# Squares built from the electrons' equations of motion: 6 electrons in 5 orbitals of H₂ beside the allyl anion, 2.45 Å apart

H₂ beside the allyl anion, stacked in parallel 2.45 Å apart (atoms 1 to 2 are the first one's). Bond lengths in Å: H1–H2 0.78; C3–C4, C4–C5 1.37. We keep 6 electrons in 5 atom-centred combinations of RHF/cc-pVDZ orbitals, and freeze the other 20. They are 1 = s(H1), 2 = s(H2), 3 = p(C3), 4 = p(C4), 5 = p(C5). Only the Coulomb integrals (pp|qq) are kept, and the mean field of the others is included in h.

H = Σ h_pq E_pq + ½ Σ (pq|rs) (E_pq E_rs − δ_qr E_ps), where E_pq = a†_p↑ a_q↑ + a†_p↓ a_q↓. It is defined by these rounded integrals, in units of 5 millihartree, with h_pq = h_qp and (pq|rs) = (qp|rs) = (rs|pq). Any others are zero.
h11 = −300, h22 = −300, h33 = −267, h44 = −297, h55 = −267, h12 = −63, h13 = −11, h14 = −5, h15 = 6, h23 = 6, h24 = −5, h25 = −11, h34 = −29, h35 = 5, h45 = −29
(11|11) = 156, (11|22) = 93, (11|33) = 43, (11|44) = 43, (11|55) = 36, (22|22) = 156, (22|33) = 36, (22|44) = 43, (22|55) = 43, (33|33) = 110, (33|44) = 64, (33|55) = 40, (44|44) = 126, (44|55) = 64, (55|55) = 110

Proved bounds are rounded outwards, and the gaps between them come from the printed numbers. Means, estimates and other approximate numbers below are rounded one at a time, so a list of them can miss its exact total in the last digit, and one that shows as zero may just be small. The bounds and gains that are used to compare choices come from unrounded coefficients, so a proof with rounded ones can differ from them. Choices that are combined are tuned again together, so their gains do not simply add.

The aim is to bound the lowest energy E of 6 electrons from below, with one pair of squares for each spin orbital. Write a1 = a_1↑, s1↓ = 2 a†_1↓ a_1↓ − 1, z1 = E_11 − 1, T12 = E_12 + E_21 and |A|² = A†A. In these terms,
H = −926 − 7 z1 − 7 z2 − 29 z3 − 20 z4 − 29 z5 − 63 T12 − 11 T13 − 5 T14 + 6 T15 + 6 T23 − 5 T24 − 11 T25 − 29 T34 + 5 T35 − 29 T45 + 78 z1² + 78 z2² + 55 z3² + 63 z4² + 55 z5² + 93 z1 z2 + 43 z1 z3 + 43 z1 z4 + 36 z1 z5 + 36 z2 z3 + 43 z2 z4 + 43 z2 z5 + 64 z3 z4 + 40 z3 z5 + 64 z4 z5

## A trial state

For an upper bound use a Gutzwiller state ψ. Start from the determinant with these molecular orbitals, given as unnormalized combinations of orbitals 1 to 5:
two electrons in each of (50, 50, 0, 1, 0), (3, −4, 50, 23, −5) and (−4, 3, −5, 23, 50)
Expand it in occupations of the original orbitals, and multiply each term by g_p for every doubly occupied p, with g = (0.8, 0.8, 0.6, 0.85, 0.6).
Summing exactly over its determinants gives, after rounding,
⟨z⟩ ≈ (0.03, 0.03, 0.47, 0.00, 0.47), with the variances (0.40, 0.40, 0.31, 0.41, 0.31)
⟨T12⟩ ≈ 1.90, ⟨T13⟩ ≈ 0.30, ⟨T14⟩ ≈ 0.02, ⟨T15⟩ ≈ −0.33, ⟨T23⟩ ≈ −0.33, ⟨T24⟩ ≈ 0.02, ⟨T25⟩ ≈ 0.30, ⟨T34⟩ ≈ 1.37, ⟨T35⟩ ≈ −0.90, ⟨T45⟩ ≈ 1.37
and E ≤ −1076.24.

## The squares

The commutator [a_p, H] is a sum of hops h_pq a_q, plus a_p times the potential of the other electrons. Take an operator of that form, with adjustable coefficients:
B_p = (φ_p + Δ_p s_p↓) a_p + Σ f_pq a_q, with φ_p = v_p + Σ Λ_pq z_q, and both sums over q ≠ p.
If B_p were exactly [a_p, H − μN], and removing an electron from p and adding one to it each cost a sharp energy w, measured from the chemical potential μ, then w a_p + B_p and w a_p† − B_p† would both annihilate the ground state. Scaling w and B_p together only changes the weight of their squares, so our w needn't be that energy. So let G_p be (|w a_p + B_p|² + |w a_p† − B_p†|²)/4w, plus the same with the spins exchanged. Its terms with six fermion operators cancel, and expanding gives
G_p = w/2 + ½ Σ f_pq (1 − Λ_pq/2w) T_pq + Δ_p (2 z_p² − 1) + (1 + Δ_p/w) φ_p z_p + (Σ f_pq² + Δ_p² + φ_p²)/2w ≥ 0.
We allow an f_pq only where h_pq isn't zero. Then f_pq + f_qp ≈ 2 h_pq would pay for a whole hop, though it is usually best to pay for only part. Each Δ_p takes 2 Δ_p z_p² out of the repulsion, and the constant is least when w² ≈ Σ f_pq² + Δ_p² + v_p². Whatever hopping is left over can still be bounded by filling levels, and whatever repulsion is left over can be dropped, so long as it stays positive.

## Using only each orbital's own repulsion

Begin with every Λ = 0. For charges that add up to zero, the repulsion is at least about 23.9 Σ z², so equal Δ could be at most about 12.0. Tuning all the coefficients numerically, and keeping the best of five attempts after rounding, gives
w1 = 62.7, B1 = (−5.1 + 14.8 s1↓) a1 − 58.6 a2 − 10.8 a3 − a4 + 12.2 a5
w2 = 62.7, B2 = (−5.1 + 14.8 s2↓) a2 − 58.5 a1 + 12.2 a3 − a4 − 10.8 a5
w3 = 30.1, B3 = (−19.3 + 13.8 s3↓) a3 − 5.2 a1 + 5.9 a2 − 20.3 a4 + 10.2 a5
w4 = 34.8, B4 = (0.3 + 10.5 s4↓) a4 − 0.6 a1 − 0.6 a2 − 23.5 a3 − 23.5 a5
w5 = 30.1, B5 = (−19.3 + 13.8 s5↓) a5 + 5.9 a1 − 5.2 a2 + 10.2 a3 − 20.3 a4

Expanded and rounded, without the terms that round to zero, these give
G1 ≈ 48 − 6.3 z1 − 29.3 T12 − 5.4 T13 − 0.5 T14 + 6.1 T15 + 29.6 z1²
G2 ≈ 47.9 − 6.3 z2 − 29.3 T12 + 6.1 T23 − 0.5 T24 − 5.4 T25 + 29.6 z2²
G3 ≈ 20.2 − 28.1 z3 − 2.6 T13 + 3 T23 − 10.2 T34 + 5.1 T35 + 27.6 z3²
G4 ≈ 24.4 + 0.4 z4 − 0.3 T14 − 0.3 T24 − 11.8 T34 − 11.8 T45 + 21 z4²
G5 ≈ 20.2 − 28.1 z5 + 3 T15 − 2.6 T25 + 5.1 T35 − 10.2 T45 + 27.6 z5²

What the unrounded G leave is
H − Σ G ≈ −1086.7 − 0.7 z1 − 0.7 z2 − 0.9 z3 − 20.4 z4 − 0.9 z5 − 4.5 T12 − 3 T13 − 4.2 T14 − 3.1 T15 − 3.1 T23 − 4.2 T24 − 3 T25 − 7.1 T34 − 5.2 T35 − 7.1 T45 + 48.4 z1² + 48.4 z2² + 27.4 z3² + 42 z4² + 27.4 z5² + 93 z1 z2 + 43 z1 z3 + 43 z1 z4 + 36 z1 z5 + 36 z2 z3 + 43 z2 z4 + 43 z2 z5 + 64 z3 z4 + 40 z3 z5 + 64 z4 z5
Exact elimination shows that its quadratic part W(z), before rounding, is nonnegative for charges that add up to zero, so we can drop the square W(z − m), with the tuned centre m = (0.09, 0.1, 0.27, 0.27, 0.27), which has the same sum as z. With the unrounded coefficients, that leaves a constant of at least −1358.61 and a matrix of terms in the E_pq whose eigenvalues, rounded down, are 30.06, 50.38, 54.67, 54.72 and 54.78. Filling the lowest gives E ≥ −1358.61 + 2·30.06 + 2·50.38 + 2·54.67 = −1088.39.

The lower bound is at most 12.15 below the upper bound. Evaluating each nonnegative part in ψ shows where that slack lies.

| part | slack |
| --- | --- |
| G1 | 0.27 |
| G2 | 0.27 |
| G3 | 1.46 |
| G4 | 0.80 |
| G5 | 1.46 |
| the dropped square W(z − m) | 7.10 |
| the one-electron part, above its minimum | 0.79 |

## Adding the other orbitals' charges

The Δ are limited by the patterns of charges on which W nearly vanishes, and it is smallest on about (0.1, 0.1, −0.6, 1.0, −0.6). These squares make each charge fluctuate, but say nothing about how different charges are correlated, so the bound acts as if they fluctuated together in the cheapest way. A term Λ_pq lets G_p limit the covariance of z_p and z_q, so it should help most where the covariance that the bound assumes is furthest from that in ψ. The table has every pair. The last column is the gain from allowing that pair's two Λ (computed, allowing several squares for each orbital, and not proved).

| pair | covariance that the bound assumes | in ψ | gain |
| --- | --- | --- | --- |
| 1–2 | −0.37 | −0.37 | 0.29 |
| 1–3 | −0.21 | −0.01 | 1.14 |
| 1–4 | 0.04 | 0.00 | 0.01 |
| 1–5 | 0.16 | −0.01 | 0.69 |
| 2–3 | 0.16 | −0.01 | 0.69 |
| 2–4 | 0.04 | 0.00 | 0.01 |
| 2–5 | −0.21 | −0.01 | 1.14 |
| 3–4 | −0.21 | −0.20 | 0.40 |
| 3–5 | 0.04 | −0.09 | 0.35 |
| 4–5 | −0.21 | −0.20 | 0.40 |

A pair can help with others though not alone, so we start from all those in the table, and leave out each in turn, smallest gain first, if 90% of their combined gain remains. With several squares still allowed, all the pairs in the table would together gain about 4.64, and 1–5, 2–3, 2–5, 3–4 and 4–5 alone give 4.26 of that. Tuning again as before, with just one G for each orbital, gives
w1 = 62.1, B1 = (−3.2 + 15.6 s1↓ − 3.5 z5) a1 − 58.3 a2 − 9.6 a3 − 0.8 a4 + 10.6 a5
w2 = 61.8, B2 = (−3.6 + 15.7 s2↓ − 3.9 z3 + 1.2 z5) a2 − 58 a1 + 10.7 a3 − 0.7 a4 − 9 a5
w3 = 40.4, B3 = (−27.6 + 22.4 s3↓ − 1.5 z2 + 9.2 z4) a3 − 6.3 a1 + 6.9 a2 − 23.6 a4 + 12.9 a5
w4 = 60.7, B4 = (−19.1 + 27.9 s4↓ + 27.6 z3 + 17.4 z5) a4 − 0.8 a1 − 0.7 a2 − 30.9 a3 − 34.8 a5
w5 = 23.4, B5 = (−13.4 + 11.8 s5↓ − 18.3 z1 − 17.8 z2 + 2.8 z4) a5 + 5.4 a1 − 4.8 a2 + 7.5 a3 − 14.8 a4

Expanded and rounded, without the terms that round to zero, these give
G1 ≈ 46.5 − 4 z1 + 0.2 z5 − 29.2 T12 − 4.8 T13 − 0.4 T14 + 5.4 T15 + 31.2 z1² + 0.1 z5² − 4.4 z1 z5
G2 ≈ 46.1 − 4.5 z2 + 0.2 z3 − 0.1 z5 − 29 T12 + 5.5 T23 − 0.4 T24 − 4.5 T25 + 31.4 z2² + 0.1 z3² − 4.9 z2 z3 + 1.5 z2 z5 − 0.1 z3 z5
G3 ≈ 23.5 + z2 − 42.9 z3 − 6.3 z4 − 3.2 T13 + 3.5 T23 − 10.5 T34 + 6.5 T35 + 44.8 z3² + z4² − 2.3 z2 z3 − 0.3 z2 z4 + 14.3 z3 z4
G4 ≈ 29.7 − 8.7 z3 − 27.9 z4 − 5.5 z5 − 0.4 T14 − 0.4 T24 − 11.9 T34 − 14.9 T45 + 6.3 z3² + 55.8 z4² + 2.5 z5² + 40.3 z3 z4 + 7.9 z3 z5 + 25.4 z4 z5
G5 ≈ 13.7 + 10.5 z1 + 10.2 z2 − 1.6 z4 − 20.2 z5 + 3.8 T15 − 3.3 T25 + 3.8 T35 − 7 T45 + 7.2 z1² + 6.8 z2² + 0.2 z4² + 23.6 z5² + 13.9 z1 z2 − 2.2 z1 z4 − 27.5 z1 z5 − 2.1 z2 z4 − 26.8 z2 z5 + 4.2 z4 z5

What the unrounded G leave is
H − Σ G ≈ −1085.5 − 13.5 z1 − 13.7 z2 + 22.4 z3 + 15.8 z4 − 3.5 z5 − 4.9 T12 − 3.1 T13 − 4.2 T14 − 3.2 T15 − 3 T23 − 4.3 T24 − 3.2 T25 − 6.6 T34 − 5.2 T35 − 7.1 T45 + 39.6 z1² + 39.8 z2² + 3.8 z3² + 6 z4² + 28.8 z5² + 79.1 z1 z2 + 43 z1 z3 + 45.2 z1 z4 + 67.9 z1 z5 + 43.2 z2 z3 + 45.5 z2 z4 + 68.3 z2 z5 + 9.4 z3 z4 + 32.2 z3 z5 + 34.4 z4 z5
Exact elimination shows that its quadratic part W(z), before rounding, is nonnegative for charges that add up to zero, so we can drop the square W(z − m), with the tuned centre m = (0.2, 0.16, 0.05, 0.49, 0.1), which has the same sum as z. With the unrounded coefficients, that leaves a constant of at least −1331.1 and a matrix of terms in the E_pq whose eigenvalues, rounded down, are 26.35, 46.31, 50.87, 50.87 and 50.99. Filling the lowest gives E ≥ −1331.1 + 2·26.35 + 2·46.31 + 2·50.87 = −1084.04.

The lower bound is at most 7.80 below the upper bound. Evaluating each nonnegative part in ψ shows where that slack lies.

| part | slack |
| --- | --- |
| G1 | 0.28 |
| G2 | 0.31 |
| G3 | 2.57 |
| G4 | 1.68 |
| G5 | 1.81 |
| the dropped square W(z − m) | 0.47 |
| the one-electron part, above its minimum | 0.69 |
| rounding of the total and of the rows above | −0.01 |

## Result

So −1084.04 ≤ E ≤ −1076.24 is proved for this Hamiltonian. The window is 7.80 wide (about 39 millihartree). Diagonalizing in floating point gives E ≈ −1076.55, which isn't part of the proof.

# The same method for H₆⁻ as a straight chain with spacing 1.20 Å

H₆⁻, as a straight chain with spacing 1.20 Å. We keep all 7 electrons, in 6 atom-centred combinations of ROHF/cc-pVDZ orbitals of the doublet. They are 1 = s(H1), 2 = s(H2), 3 = s(H3), 4 = s(H4), 5 = s(H5), 6 = s(H6). Only the Coulomb integrals (pp|qq) are kept, and the mean field of the others is included in h. Off-diagonal elements of h that are smaller than 20 millihartree are dropped.

H = Σ h_pq E_pq + ½ Σ (pq|rs) (E_pq E_rs − δ_qr E_ps), where E_pq = a†_p↑ a_q↑ + a†_p↓ a_q↓. It is defined by these rounded integrals, in units of 10 millihartree, with h_pq = h_qp and (pq|rs) = (qp|rs) = (rs|pq). Any others are zero.
h11 = −141, h22 = −173, h33 = −183, h44 = −183, h55 = −173, h66 = −141, h12 = −19, h13 = 6, h14 = −2, h23 = −22, h24 = 6, h34 = −21, h35 = 6, h36 = −2, h45 = −22, h46 = 6, h56 = −19
(11|11) = 62, (11|22) = 37, (11|33) = 22, (11|44) = 14, (11|55) = 11, (11|66) = 9, (22|22) = 76, (22|33) = 40, (22|44) = 22, (22|55) = 15, (22|66) = 11, (33|33) = 73, (33|44) = 39, (33|55) = 22, (33|66) = 14, (44|44) = 73, (44|55) = 40, (44|66) = 22, (55|55) = 76, (55|66) = 37, (66|66) = 62

The aim is to bound the lowest energy E of 7 electrons from below, with one pair of squares for each spin orbital. Write a1 = a_1↑, s1↓ = 2 a†_1↓ a_1↓ − 1, z1 = E_11 − 1, T12 = E_12 + E_21 and |A|² = A†A. In these terms,
H = −639 − 17 z1 − 10 z2 − 9.5 z3 − 9.5 z4 − 10 z5 − 17 z6 − 19 T12 + 6 T13 − 2 T14 − 22 T23 + 6 T24 − 21 T34 + 6 T35 − 2 T36 − 22 T45 + 6 T46 − 19 T56 + 31 z1² + 38 z2² + 36.5 z3² + 36.5 z4² + 38 z5² + 31 z6² + 37 z1 z2 + 22 z1 z3 + 14 z1 z4 + 11 z1 z5 + 9 z1 z6 + 40 z2 z3 + 22 z2 z4 + 15 z2 z5 + 11 z2 z6 + 39 z3 z4 + 22 z3 z5 + 14 z3 z6 + 40 z4 z5 + 22 z4 z6 + 37 z5 z6

## A trial state

For an upper bound use a Gutzwiller state ψ. Start from the determinant with these molecular orbitals, given as unnormalized combinations of orbitals 1 to 6:
two electrons in each of (−3, 7, 20, 20, 7, −3), (20, 14, 3, −4, −2, 2) and (2, −2, −4, 3, 14, 20)
one up electron in (4, −3, −4, 4, 3, −4)
Expand it in occupations of the original orbitals, and multiply each term by g_p for every doubly occupied p, with g = (0.6, 0.8, 0.8, 0.8, 0.8, 0.6).
Summing exactly over its determinants gives, after rounding,
⟨z⟩ ≈ (0.32, 0.00, 0.17, 0.17, 0.00, 0.32), with the variances (0.32, 0.40, 0.41, 0.41, 0.40, 0.32)
⟨T12⟩ ≈ 1.42, ⟨T13⟩ ≈ −0.41, ⟨T14⟩ ≈ −0.32, ⟨T23⟩ ≈ 1.16, ⟨T24⟩ ≈ −0.15, ⟨T34⟩ ≈ 1.18, ⟨T35⟩ ≈ −0.15, ⟨T36⟩ ≈ −0.32, ⟨T45⟩ ≈ 1.16, ⟨T46⟩ ≈ −0.41, ⟨T56⟩ ≈ 1.42
and E ≤ −731.42.

## Using only each orbital's own repulsion

Begin with every Λ = 0. For charges that add up to zero, the repulsion is at least about 11.8 Σ z², so equal Δ could be at most about 5.9. Tuning all the coefficients numerically, and keeping the best of five attempts after rounding, gives
w1 = 11.2, B1 = (−5.9 + 7 s1↓) a1 − 7.8 a2 + 2.3 a3 + 1.6 a4
w2 = 16.1, B2 = (−0.8 + 6 s2↓) a2 − 11.3 a1 − 9.8 a3 + 1.3 a4
w3 = 14.2, B3 = (−2.8 + 5.3 s3↓) a3 + 2.9 a1 − 8.6 a2 − 9 a4 + 1.2 a5 + 2 a6
w4 = 14.2, B4 = (−2.8 + 5.3 s4↓) a4 + 2 a1 + 1.2 a2 − 9 a3 − 8.6 a5 + 2.9 a6
w5 = 16.1, B5 = (−0.8 + 6 s5↓) a5 + 1.3 a3 − 9.8 a4 − 11.2 a6
w6 = 11.2, B6 = (−5.9 + 7 s6↓) a6 + 1.6 a3 + 2.3 a4 − 7.8 a5

Expanded and rounded, without the terms that round to zero, these give
G1 ≈ 5.4 − 9.6 z1 − 3.9 T12 + 1.2 T13 + 0.8 T14 + 14 z1²
G2 ≈ 10.2 − 1.1 z2 − 5.7 T12 − 4.9 T23 + 0.7 T24 + 12 z2²
G3 ≈ 9 − 3.8 z3 + 1.5 T13 − 4.3 T23 − 4.5 T34 + 0.6 T35 + T36 + 10.6 z3²
G4 ≈ 9 − 3.8 z4 + T14 + 0.6 T24 − 4.5 T34 − 4.3 T45 + 1.5 T46 + 10.6 z4²
G5 ≈ 10.1 − 1.1 z5 + 0.7 T35 − 4.9 T45 − 5.6 T56 + 12 z5²
G6 ≈ 5.4 − 9.6 z6 + 0.8 T36 + 1.2 T46 − 3.9 T56 + 14 z6²

What the unrounded G leave is
H − Σ G ≈ −688.1 − 7.4 z1 − 8.9 z2 − 5.7 z3 − 5.7 z4 − 8.9 z5 − 7.4 z6 − 9.5 T12 + 3.4 T13 − 3.8 T14 − 12.8 T23 + 4.8 T24 − 12 T34 + 4.8 T35 − 3.8 T36 − 12.8 T45 + 3.4 T46 − 9.5 T56 + 17 z1² + 26 z2² + 25.9 z3² + 25.9 z4² + 26 z5² + 17 z6² + 37 z1 z2 + 22 z1 z3 + 14 z1 z4 + 11 z1 z5 + 9 z1 z6 + 40 z2 z3 + 22 z2 z4 + 15 z2 z5 + 11 z2 z6 + 39 z3 z4 + 22 z3 z5 + 14 z3 z6 + 40 z4 z5 + 22 z4 z6 + 37 z5 z6
Exact elimination shows that its quadratic part W(z), before rounding, is nonnegative for charges that add up to zero, so we can drop the square W(z − m), with the tuned centre m = (0.32, 0.04, 0.14, 0.14, 0.04, 0.32), which has the same sum as z. With the unrounded coefficients, that leaves a constant of at least −803.95 and a matrix of terms in the E_pq whose eigenvalues, rounded down, are 1.3, 3.83, 11.42, 12.13, 27.45 and 48.21. Filling the lowest gives E ≥ −803.95 + 2·1.3 + 2·3.83 + 2·11.42 + 12.13 = −758.72.

The lower bound is at most 27.30 below the upper bound.

| part | slack |
| --- | --- |
| G1 | 1.95 |
| G2 | 1.23 |
| G3 | 1.67 |
| G4 | 1.67 |
| G5 | 1.23 |
| G6 | 1.95 |
| the dropped square W(z − m) | 15.04 |
| the one-electron part, above its minimum | 2.55 |
| rounding of the total and of the rows above | 0.01 |

## Adding the other orbitals' charges

The Δ are limited by the patterns of charges on which W nearly vanishes, and it is smallest on about (−0.7, 1.0, −1.0, 1.0, −1.0, 0.7). The table has the ten pairs with the largest (pp|qq) + |h_pq|, and we try no others. The last column is the gain from allowing that pair's two Λ (computed, allowing several squares for each orbital, and not proved).

| pair | covariance that the bound assumes | in ψ | gain |
| --- | --- | --- | --- |
| 1–2 | −0.23 | −0.21 | 1.30 |
| 1–3 | 0.23 | −0.04 | 2.37 |
| 1–4 | −0.23 | −0.03 | 1.34 |
| 2–3 | −0.31 | −0.15 | 1.86 |
| 2–4 | 0.31 | −0.02 | 1.87 |
| 3–4 | −0.31 | −0.16 | 2.21 |
| 3–5 | 0.31 | −0.02 | 1.87 |
| 4–5 | −0.31 | −0.15 | 1.86 |
| 4–6 | 0.23 | −0.04 | 2.37 |
| 5–6 | −0.23 | −0.21 | 1.30 |

A pair can help with others though not alone, so we start from all those in the table, and leave out each in turn, smallest gain first, if 90% of their combined gain remains. With several squares still allowed, all the pairs in the table would together gain about 6.61, and 1–3, 3–4, 3–5, 4–5 and 4–6 alone give 6.11 of that. Tuning again as before, with just one G for each orbital, gives
w1 = 10.8, B1 = (−5.7 + 6.9 s1↓ − 1.2 z3) a1 − 7.5 a2 + 2.2 a3 + 0.9 a4
w2 = 20.8, B2 = (−0.7 + 8.2 s2↓) a2 − 14.4 a1 − 12.4 a3 + 1.8 a4
w3 = 17.3, B3 = (−2.3 + 8.6 s3↓ − 6.9 z1 + 7.9 z4 + 3.2 z5) a3 + 4 a1 − 10.4 a2 − 8.2 a4 + 1.3 a5 + 2.1 a6
w4 = 28, B4 = (−11.7 + 15.6 s4↓ + 4.5 z3 + 17.8 z5 + 12.5 z6) a4 + 2.4 a1 + 2.5 a2 − 16 a3 − 11.7 a5 + 4.4 a6
w5 = 24, B5 = (−1.5 + 9.7 s5↓ − 0.7 z3 + 2.4 z4) a5 + 2 a3 − 14 a4 − 16.3 a6
w6 = 8.3, B6 = (−4.3 + 5.3 s6↓ − 2.3 z4) a6 + a3 + 1.9 a4 − 5.7 a5

Expanded and rounded, without the terms that round to zero, these give
G1 ≈ 5.1 − 9.3 z1 + 0.6 z3 − 3.8 T12 + 1.2 T13 + 0.5 T14 + 13.8 z1² + 0.1 z3² − 2 z1 z3
G2 ≈ 12.6 − z2 − 7.2 T12 − 6.2 T23 + 0.9 T24 + 16.4 z2²
G3 ≈ 8 + 0.9 z1 − 3.4 z3 − 1.1 z4 − 0.4 z5 + 2.4 T13 − 5.2 T23 − 3.2 T34 + 0.6 T35 + 1.1 T36 + 1.4 z1² + 17.2 z3² + 1.8 z4² + 0.3 z5² − 10.3 z1 z3 − 3.2 z1 z4 − 1.3 z1 z5 + 11.8 z3 z4 + 4.8 z3 z5 + 1.5 z4 z5
G4 ≈ 12.8 − 1.9 z3 − 18.2 z4 − 7.4 z5 − 5.2 z6 + 1.2 T14 + 1.3 T24 − 7.4 T34 − 4 T45 + 1.7 T46 + 0.4 z3² + 31.2 z4² + 5.7 z5² + 2.8 z6² + 7 z3 z4 + 2.9 z3 z5 + 2 z3 z6 + 27.7 z4 z5 + 19.5 z4 z6 + 7.9 z5 z6
G5 ≈ 14 − 0.2 z4 − 2.1 z5 + T35 − 6.7 T45 − 8.2 T56 + 0.1 z4² + 19.4 z5² − 0.1 z3 z4 − z3 z5 + 3.4 z4 z5
G6 ≈ 3.9 + 1.2 z4 − 7 z6 + 0.5 T36 + 1.1 T46 − 2.9 T56 + 0.3 z4² + 10.6 z6² − 3.8 z4 z6

What the unrounded G leave is
H − Σ G ≈ −695.4 − 8.6 z1 − 9 z2 − 4.9 z3 + 8.7 z4 − 4.7 z6 − 8.1 T12 + 2.4 T13 − 3.7 T14 − 10.6 T23 + 3.9 T24 − 10.5 T34 + 4.4 T35 − 3.6 T36 − 11.4 T45 + 3.2 T46 − 8 T56 + 15.8 z1² + 21.6 z2² + 18.9 z3² + 3.1 z4² + 12.6 z5² + 17.6 z6² + 37 z1 z2 + 34.3 z1 z3 + 17.2 z1 z4 + 12.3 z1 z5 + 9 z1 z6 + 40 z2 z3 + 22 z2 z4 + 15 z2 z5 + 11 z2 z6 + 20.2 z3 z4 + 15.3 z3 z5 + 12 z3 z6 + 7.5 z4 z5 + 6.3 z4 z6 + 29.1 z5 z6
Exact elimination shows that its quadratic part W(z), before rounding, is nonnegative for charges that add up to zero, so we can drop the square W(z − m), with the tuned centre m = (0.32, 0.02, 0.14, 0.15, 0.03, 0.34), which has the same sum as z. With the unrounded coefficients, that leaves a constant of at least −807.51 and a matrix of terms in the E_pq whose eigenvalues, rounded down, are 2.89, 5.69, 12.25, 12.31, 25.34 and 43.83. Filling the lowest gives E ≥ −807.51 + 2·2.89 + 2·5.69 + 2·12.25 + 12.31 = −753.54.

The lower bound is at most 22.12 below the upper bound.

| part | slack |
| --- | --- |
| G1 | 2.04 |
| G2 | 1.66 |
| G3 | 3.30 |
| G4 | 3.80 |
| G5 | 1.96 |
| G6 | 1.73 |
| the dropped square W(z − m) | 5.31 |
| the one-electron part, above its minimum | 2.30 |
| rounding of the total and of the rows above | 0.02 |

## Result

So −753.54 ≤ E ≤ −731.42 is proved for this Hamiltonian. The window is 22.12 wide (about 221 millihartree). Diagonalizing in floating point gives E ≈ −732.69, which isn't part of the proof.

# The same method for H₆⁻ as a straight chain with spacing 1.80 Å

H₆⁻, as a straight chain with spacing 1.80 Å. We keep all 7 electrons, in 6 atom-centred combinations of ROHF/cc-pVDZ orbitals of the doublet. They are 1 = s(H1), 2 = s(H2), 3 = s(H3), 4 = s(H4), 5 = s(H5), 6 = s(H6). Only the Coulomb integrals (pp|qq) are kept, and the mean field of the others is included in h. Off-diagonal elements of h that are smaller than 20 millihartree are dropped.

H = Σ h_pq E_pq + ½ Σ (pq|rs) (E_pq E_rs − δ_qr E_ps), where E_pq = a†_p↑ a_q↑ + a†_p↓ a_q↓. It is defined by these rounded integrals, in units of 10 millihartree, with h_pq = h_qp and (pq|rs) = (qp|rs) = (rs|pq). Any others are zero.
h11 = −117, h22 = −140, h33 = −147, h44 = −147, h55 = −140, h66 = −117, h12 = −9, h13 = 3, h23 = −9, h24 = 2, h34 = −8, h35 = 2, h45 = −9, h46 = 3, h56 = −9
(11|11) = 58, (11|22) = 28, (11|33) = 15, (11|44) = 10, (11|55) = 7, (11|66) = 6, (22|22) = 65, (22|33) = 29, (22|44) = 15, (22|55) = 10, (22|66) = 7, (33|33) = 61, (33|44) = 28, (33|55) = 15, (33|66) = 10, (44|44) = 61, (44|55) = 29, (44|66) = 15, (55|55) = 65, (55|66) = 28, (66|66) = 58

The aim is to bound the lowest energy E of 7 electrons from below, with one pair of squares for each spin orbital. Write a1 = a_1↑, s1↓ = 2 a†_1↓ a_1↓ − 1, z1 = E_11 − 1, T12 = E_12 + E_21 and |A|² = A†A. In these terms,
H = −556 − 22 z1 − 18.5 z2 − 19.5 z3 − 19.5 z4 − 18.5 z5 − 22 z6 − 9 T12 + 3 T13 − 9 T23 + 2 T24 − 8 T34 + 2 T35 − 9 T45 + 3 T46 − 9 T56 + 29 z1² + 32.5 z2² + 30.5 z3² + 30.5 z4² + 32.5 z5² + 29 z6² + 28 z1 z2 + 15 z1 z3 + 10 z1 z4 + 7 z1 z5 + 6 z1 z6 + 29 z2 z3 + 15 z2 z4 + 10 z2 z5 + 7 z2 z6 + 28 z3 z4 + 15 z3 z5 + 10 z3 z6 + 29 z4 z5 + 15 z4 z6 + 28 z5 z6

## A trial state

For an upper bound use a Gutzwiller state ψ. Start from the determinant with these molecular orbitals, given as unnormalized combinations of orbitals 1 to 6:
two electrons in each of (−3, 7, 20, 20, 7, −3), (20, 12, 3, −3, −1, 1) and (1, −1, −3, 3, 12, 20)
one up electron in (−4, 3, 5, −5, −3, 4)
Expand it in occupations of the original orbitals, and multiply each term by g_p for every doubly occupied p, with g = (0.35, 0.6, 0.55, 0.55, 0.6, 0.35).
Summing exactly over its determinants gives, after rounding,
⟨z⟩ ≈ (0.23, 0.04, 0.23, 0.23, 0.04, 0.23), with the variances (0.24, 0.29, 0.31, 0.31, 0.29, 0.24)
⟨T12⟩ ≈ 1.31, ⟨T13⟩ ≈ −0.43, ⟨T23⟩ ≈ 1.01, ⟨T24⟩ ≈ −0.14, ⟨T34⟩ ≈ 1.00, ⟨T35⟩ ≈ −0.14, ⟨T45⟩ ≈ 1.01, ⟨T46⟩ ≈ −0.43, ⟨T56⟩ ≈ 1.31
and E ≤ −585.09.

## Using only each orbital's own repulsion

Begin with every Λ = 0. For charges that add up to zero, the repulsion is at least about 12.4 Σ z², so equal Δ could be at most about 6.2. Tuning all the coefficients numerically, and keeping the best of five attempts after rounding, gives
w1 = 10.8, B1 = (−5.4 + 7.3 s1↓) a1 − 7.2 a2 + 2.6 a3
w2 = 15.9, B2 = (−1.5 + 6.5 s2↓) a2 − 10.5 a1 − 9.7 a3 + 2 a4
w3 = 12.9, B3 = (−2.4 + 5.5 s3↓) a3 + 3.1 a1 − 7.9 a2 − 7.7 a4 + 1.7 a5
w4 = 12.9, B4 = (−2.4 + 5.5 s4↓) a4 + 1.7 a2 − 7.7 a3 − 7.9 a5 + 3.1 a6
w5 = 15.9, B5 = (−1.5 + 6.5 s5↓) a5 + 2 a3 − 9.7 a4 − 10.5 a6
w6 = 10.8, B6 = (−5.4 + 7.3 s6↓) a6 + 2.6 a4 − 7.2 a5

Expanded and rounded, without the terms that round to zero, these give
G1 ≈ 4.6 − 9.1 z1 − 3.6 T12 + 1.3 T13 + 14.6 z1²
G2 ≈ 9.4 − 2.1 z2 − 5.3 T12 − 4.9 T23 + T24 + 13 z2²
G3 ≈ 7.5 − 3.4 z3 + 1.6 T13 − 4 T23 − 3.9 T34 + 0.9 T35 + 11 z3²
G4 ≈ 7.5 − 3.4 z4 + 0.9 T24 − 3.9 T34 − 4 T45 + 1.6 T46 + 11 z4²
G5 ≈ 9.4 − 2.1 z5 + T35 − 4.9 T45 − 5.3 T56 + 13 z5²
G6 ≈ 4.6 − 9.1 z6 + 1.3 T46 − 3.6 T56 + 14.6 z6²

What the unrounded G leave is
H − Σ G ≈ −599.2 − 13 z1 − 16.4 z2 − 16.1 z3 − 16.1 z4 − 16.4 z5 − 13 z6 − 0.2 T12 + 0.2 T13 − 0.2 T23 + 0.2 T24 − 0.3 T34 + 0.2 T35 − 0.2 T45 + 0.2 T46 − 0.2 T56 + 14.4 z1² + 19.5 z2² + 19.5 z3² + 19.5 z4² + 19.5 z5² + 14.4 z6² + 28 z1 z2 + 15 z1 z3 + 10 z1 z4 + 7 z1 z5 + 6 z1 z6 + 29 z2 z3 + 15 z2 z4 + 10 z2 z5 + 7 z2 z6 + 28 z3 z4 + 15 z3 z5 + 10 z3 z6 + 29 z4 z5 + 15 z4 z6 + 28 z5 z6
Exact elimination shows that its quadratic part W(z), before rounding, is nonnegative for charges that add up to zero, so we can drop the square W(z − m), with the tuned centre m = (0.3, 0.07, 0.13, 0.13, 0.07, 0.3), which has the same sum as z. With the unrounded coefficients, that leaves a constant of at least −627.22 and a matrix of terms in the E_pq whose eigenvalues, rounded down, are 2.84, 3, 3.1, 3.13, 3.41 and 3.82. Filling the lowest gives E ≥ −627.22 + 2·2.84 + 2·3 + 2·3.1 + 3.13 = −606.21.

The lower bound is at most 21.12 below the upper bound.

| part | slack |
| --- | --- |
| G1 | 1.54 |
| G2 | 1.24 |
| G3 | 2.17 |
| G4 | 2.17 |
| G5 | 1.24 |
| G6 | 1.54 |
| the dropped square W(z − m) | 10.95 |
| the one-electron part, above its minimum | 0.27 |

## Adding the other orbitals' charges

The Δ are limited by the patterns of charges on which W nearly vanishes, and it is smallest on about (−0.7, 1.0, −1.0, 1.0, −1.0, 0.7). The table has the ten pairs with the largest (pp|qq) + |h_pq|, and we try no others. The last column is the gain from allowing that pair's two Λ (computed, allowing several squares for each orbital, and not proved).

| pair | covariance that the bound assumes | in ψ | gain |
| --- | --- | --- | --- |
| 1–2 | −0.21 | −0.14 | 1.16 |
| 1–3 | 0.20 | −0.04 | 2.05 |
| 1–4 | −0.20 | −0.03 | 1.23 |
| 2–3 | −0.29 | −0.10 | 1.52 |
| 2–4 | 0.29 | −0.03 | 1.66 |
| 3–4 | −0.28 | −0.11 | 1.77 |
| 3–5 | 0.29 | −0.03 | 1.66 |
| 4–5 | −0.29 | −0.10 | 1.52 |
| 4–6 | 0.20 | −0.04 | 2.05 |
| 5–6 | −0.21 | −0.14 | 1.16 |

A pair can help with others though not alone, so we start from all those in the table, and leave out each in turn, smallest gain first, if 90% of their combined gain remains. With several squares still allowed, all the pairs in the table would together gain about 5.17, and 1–3, 2–3, 3–4 and 4–6 alone give 4.81 of that. Tuning again as before, with just one G for each orbital, gives
w1 = 9.3, B1 = (−4.5 + 6.5 s1↓ − 2.5 z3) a1 − 5.8 a2 + 2.5 a3
w2 = 19.5, B2 = (−1.8 + 8.9 s2↓ − 0.4 z3) a2 − 12.2 a1 − 12.1 a3 + 2.3 a4
w3 = 22.2, B3 = (−9.8 + 14.3 s3↓ + 9.9 z1 + 15.3 z2 + 6.4 z4) a3 + 4.1 a1 − 8.9 a2 − 10.8 a4 + 2.3 a5
w4 = 14.4, B4 = (−2 + 7.9 s4↓ + 2.5 z3 − 4.2 z6) a4 + 1.7 a2 − 7.4 a3 − 8.3 a5 + 3.1 a6
w5 = 16.8, B5 = (−1.7 + 8.2 s5↓) a5 + 1.7 a3 − 9.7 a4 − 10.9 a6
w6 = 11, B6 = (−5.5 + 7.8 s6↓ − 1.5 z4) a6 + 2.2 a4 − 7.1 a5

Expanded and rounded, without the terms that round to zero, these give
G1 ≈ 3.7 − 7.6 z1 + 1.2 z3 − 2.9 T12 + 1.4 T13 + 13 z1² + 0.3 z3² − 4.2 z1 z3
G2 ≈ 10.7 − 2.6 z2 − 6.1 T12 − 6.1 T23 + 1.2 T24 + 17.8 z2² − 0.6 z2 z3
G3 ≈ 8.5 − 4.4 z1 − 6.8 z2 − 16.1 z3 − 2.8 z4 + 1.6 T13 − 2.9 T23 − 4.6 T34 + 1.2 T35 + 2.2 z1² + 5.3 z2² + 28.6 z3² + 0.9 z4² + 6.8 z1 z2 + 16.3 z1 z3 + 2.9 z1 z4 + 25.2 z2 z3 + 4.4 z2 z4 + 10.5 z3 z4
G4 ≈ 6.3 − 0.3 z3 − 3.1 z4 + 0.6 z6 + 0.9 T24 − 3.4 T34 − 4.2 T45 + 1.8 T46 + 0.2 z3² + 15.8 z4² + 0.6 z6² + 3.9 z3 z4 − 0.7 z3 z6 − 6.5 z4 z6
G5 ≈ 8.7 − 2.5 z5 + 0.9 T35 − 4.9 T45 − 5.5 T56 + 16.4 z5²
G6 ≈ 4.4 + 0.8 z4 − 9.4 z6 + 1.2 T46 − 3.6 T56 + 0.1 z4² + 15.6 z6² − 2.6 z4 z6

What the unrounded G leave is
H − Σ G ≈ −598.2 − 10 z1 − 9.1 z2 − 4.3 z3 − 14.3 z4 − 16 z5 − 13.2 z6 + 13.8 z1² + 9.4 z2² + 1.3 z3² + 13.7 z4² + 16.1 z5² + 12.8 z6² + 21.2 z1 z2 + 3 z1 z3 + 7.1 z1 z4 + 7 z1 z5 + 6 z1 z6 + 4.4 z2 z3 + 10.6 z2 z4 + 10 z2 z5 + 7 z2 z6 + 13.6 z3 z4 + 15 z3 z5 + 10.7 z3 z6 + 29 z4 z5 + 24.1 z4 z6 + 28 z5 z6
Exact elimination shows that its quadratic part W(z), before rounding, is nonnegative for charges that add up to zero, so we can drop the square W(z − m), with the tuned centre m = (0.35, 0.1, −0.11, 0.16, 0.37, 0.13), which has the same sum as z. With the unrounded coefficients, that leaves a constant of at least −644.07 and a matrix of terms in the E_pq whose eigenvalues, rounded down, are 5.92, 5.96, 5.97, 6.02, 6.02 and 6.04. Filling the lowest gives E ≥ −644.07 + 2·5.92 + 2·5.96 + 2·5.97 + 6.02 = −602.35.

The lower bound is at most 17.26 below the upper bound.

| part | slack |
| --- | --- |
| G1 | 1.63 |
| G2 | 1.55 |
| G3 | 3.80 |
| G4 | 2.94 |
| G5 | 1.28 |
| G6 | 1.77 |
| the dropped square W(z − m) | 4.06 |
| the one-electron part, above its minimum | 0.23 |

## Result

So −602.35 ≤ E ≤ −585.09 is proved for this Hamiltonian. The window is 17.26 wide (about 173 millihartree). Diagonalizing in floating point gives E ≈ −586.13, which isn't part of the proof.